Spin conditions in density-matrix bounds: AlS⁺, (6e, 7o)

The bond length is set to 2.19 Å. H is the Coulomb Hamiltonian of 6 electrons in the 7 natural orbitals of a CASSCF/cc-pVTZ solution, averaged equally over ³B₂ and ¹B₁, with 11 inner orbitals (7 a₁, 2 b₁, 2 b₂) kept full. This finite model is defined by its integrals in double precision, and its lower bounds say nothing about the continuum.

Orbitals (C2v labels; main atomic weights; outer means beyond the valence shells):
1 (a₁): σ on S; S 3p 54%, S 3s 28%
2 (b₁), 3 (b₂): S 3pπ
4 (a₁): σ on Al; Al 3s 55%, Al 3p 32%
5 (a₁): partly outer σ
6 (b₂): partly outer π
7 (b₁): outer S dπ

The determinant Φ with occupations |2211000⟩ and unpaired spins up lies at −639.1866 hartree. E is H's lowest triplet eigenvalue, in millihartree (mEh) from there, and −E will be called the correlation energy. How much does each way of imposing the spin tighten the lower bound, and can the bounds order the triplet and the singlet of this H?

Energy bounds are rounded outwards (lower ones down, upper ones up). The gaps and percentages that follow come from the printed numbers.

⟨H⟩ is linear in the one- and two-electron density matrices (the moments), so its minimum under conditions that every state obeys is a lower bound, here certified in interval arithmetic. The minimizing moments are called the optimum. With annihilators a, occupations n = a†a and their total N, ⟨B†B⟩ ≥ 0 for any linear combination B of monomials aa (D), a†a† (Q) or a†a (G). For aaa (T1) or a†aa (T2), the three-electron terms cancel in ⟨B†B + BB†⟩ ≥ 0. T2′ is ⟨B†B + CC†⟩ ≥ 0, where C is of type a†aa and B adds single annihilators to it.

Full CI (150 ³B₂ functions) gives a state Ψ with the leading weights |2211000⟩ 0.961, |1111101⟩ 0.0062, |0211200⟩ 0.0039, |2011002⟩ 0.0037, |1201110⟩ 0.0032, |2101011⟩ 0.0031 and occupations 1.957, 1.978, 0.994, 1.002, 0.025, 0.018, 0.026. Another triplet lies only about 0.20 mEh higher, so an optimum may resemble a mixture of states more than Ψ. Ψ proves E ≤ −49.322 and is numerically exact, so a lower bound's gap to that is its own slack. The lowest singlet (¹B₁, led by |2121000⟩ 0.961, |1111110⟩ 0.0062) is at most −41.029, the lowest quintet (⁵B₁, led by |2111010⟩ 0.958, |1121100⟩ 0.017) is at most 320.3 and the lowest septet (⁷A₁, led by |1111011⟩ 0.995, |0111111⟩ 0.0036) is at most 710.8.

With only ⟨X(N − 6)⟩ = 0, for X = 1 or a†a, every spin is admitted. ⟨X(S_z − 1)⟩ = 0 admits every S ≥ 1. ⟨S²⟩ = 2 on spin-averaged moments admits mixtures, such as 2/3 singlet and 1/3 quintet (2/3×0 + 1/3×6 = 2). Those trial states give 2/3×(−41.029) + 1/3×320.3 ≈ 79.4, which is above E, so this mixture does no harm. One can also fix ⟨S²⟩ together with any S_z of the triplet. In the top component, S_z = 1, which is Ψ's and has 4 ↑ and 2 ↓ electrons, ⟨S₋S₊⟩ = 2 − 1×2 = 0, so ⟨XS₊⟩ = 0 as well.

Lower bounds on E, with gaps over the correlation energy (– was not run):
imposed | moments | DQG | DQG+T1 | DQG+T1+T2′ | seconds | ⟨S²⟩ at DQG
no spin | 209 | −68.39 (39%) | −63.75 (29%) | −50.890 (3.2%) | 0.2/0.3/1.3 | 1.80
S², averaged | 209 | −67.94 (38%) | −61.12 (24%) | −50.804 (3.0%) | 0.2/0.3/1.3 | 2.00
S_z = 1 alone | 503 | −56.46 (14%) | −52.15 (5.7%) | – | 0.7/1.4 | 2.03
S², S_z = 0 | 503 | −66.66 (35%) | −59.74 (21%) | – | 0.6/1.2 | 2.00
S², S_z = 1, S₊ | 503 | −55.93 (13%) | −52.05 (5.5%) | −49.582 (0.53%) | 0.6/1.2/7.0 | 2.00

The top component closes 65% of the averaged DQG gap.

With S_z = 1 alone, the DQG optimum breaks ⟨XS₊⟩ = 0 for X = a†₂↓a₂↑.
term of XS₊ | Ψ | that optimum
a†₁↑a†₂↓a₂↑a₁↓ | 0.000 | 0.002
n₂↓ − n₂↑n₂↓ | 0.006 | 0.011
a†₂↓a†₃↑a₃↓a₂↑ | 0.000 | 0.008
a†₂↓a†₄↑a₄↓a₂↑ | 0.000 | −0.003
a†₂↓a†₅↑a₅↓a₂↑ | 0.000 | 0.001
a†₂↓a†₆↑a₆↓a₂↑ | 0.000 | 0.000
a†₂↓a†₇↑a₇↓a₂↑ | −0.006 | −0.003
sum | 0.000 | 0.016

Even in the top component, the DQG optimum violates T1, for example on orbitals 2 [S 3pπ] and 7 [outer S dπ]. For B = a₇↑a₂↓a₂↑ (braces are anticommutators), {B†, B} = n₂↑n₂↓n₇↑ + (1−n₂↑)(1−n₂↓)(1−n₇↑) = 1 − n₂↑ − n₂↓ − n₇↑ + n₂↑n₂↓ + n₂↑n₇↑ + n₂↓n₇↑ has the mean 0.004 in Ψ, but −0.003 in that optimum. Alone, this inequality gives E ≥ −55.88, closing 0.8% of the gap.

There too, the DQG optimum violates T2, for example on orbitals 2, 3 [S 3pπ], 6 [partly outer π] and 7 [outer S dπ]. Take B₁ = a†₂↑a₃↓a₃↑ and B₂ = a†₇↑a₆↑a₃↓.
rounded mean of | Ψ | DQG
{B₁†, B₁} = (1−n₂↑)n₃↑n₃↓ + n₂↑(1−n₃↑)(1−n₃↓) = n₂↑ − n₂↑n₃↑ − n₂↑n₃↓ + n₃↑n₃↓ | 0.0073 | 0.0112
{B₂†, B₂} = n₃↓n₆↑(1−n₇↑) + (1−n₃↓)(1−n₆↑)n₇↑ | 0.0144 | 0.0074
{B₁†, B₂} = −[n₃↓ + (1−n₃↓)]a†₃↑a†₇↑a₆↑a₂↑ = −a†₃↑a†₇↑a₆↑a₂↑ | 0.0077 | 0.0108
In the last column the cross term's size exceeds the Cauchy–Schwarz limit √(0.0112×0.0074) = 0.0091. For B = B₁ − B₂, ⟨B†B + BB†⟩ = 0.0112 + 0.0074 − 2×0.0108 = −0.0030, against 0.0063 in Ψ. Alone, this 2×2 block gives E ≥ −55.90, closing 0.5% of the gap.

With averaged moments, the DQG optimum violates T1, for example on orbitals 3 [S 3pπ] and 6 [partly outer π]. For B = a₆↑a₃↓a₃↑, {B†, B} = n₃↑n₃↓n₆↑ + (1−n₃↑)(1−n₃↓)(1−n₆↑) = 1 − n₃↑ − n₃↓ − n₆↑ + n₃↑n₃↓ + n₃↑n₆↑ + n₃↓n₆↑ has the mean 0.006 in the averaged Ψ, but −0.007 in that optimum.

The singlet is bounded with averaged moments and ⟨S²⟩ = 0. With the top component's bounds and the two trial energies, that encloses its height above the triplet.
conditions | singlet ≥ | at least | at most
DQG | −57.18 | −57.18 − (−49.322) = −7.858 | −41.029 − (−55.93) = 14.901
DQG+T1 | −52.21 | −52.21 − (−49.322) = −2.888 | −41.029 − (−52.05) = 11.021
DQG+T1+T2′ | −42.011 | −42.011 − (−49.322) = 7.311 | −41.029 − (−49.582) = 8.553
DQG+T1+T2′ proves that the triplet is the lower of the two in these orbitals, and the last rung pins the splitting to a width of 1.242, or 15% of the trial energies' difference.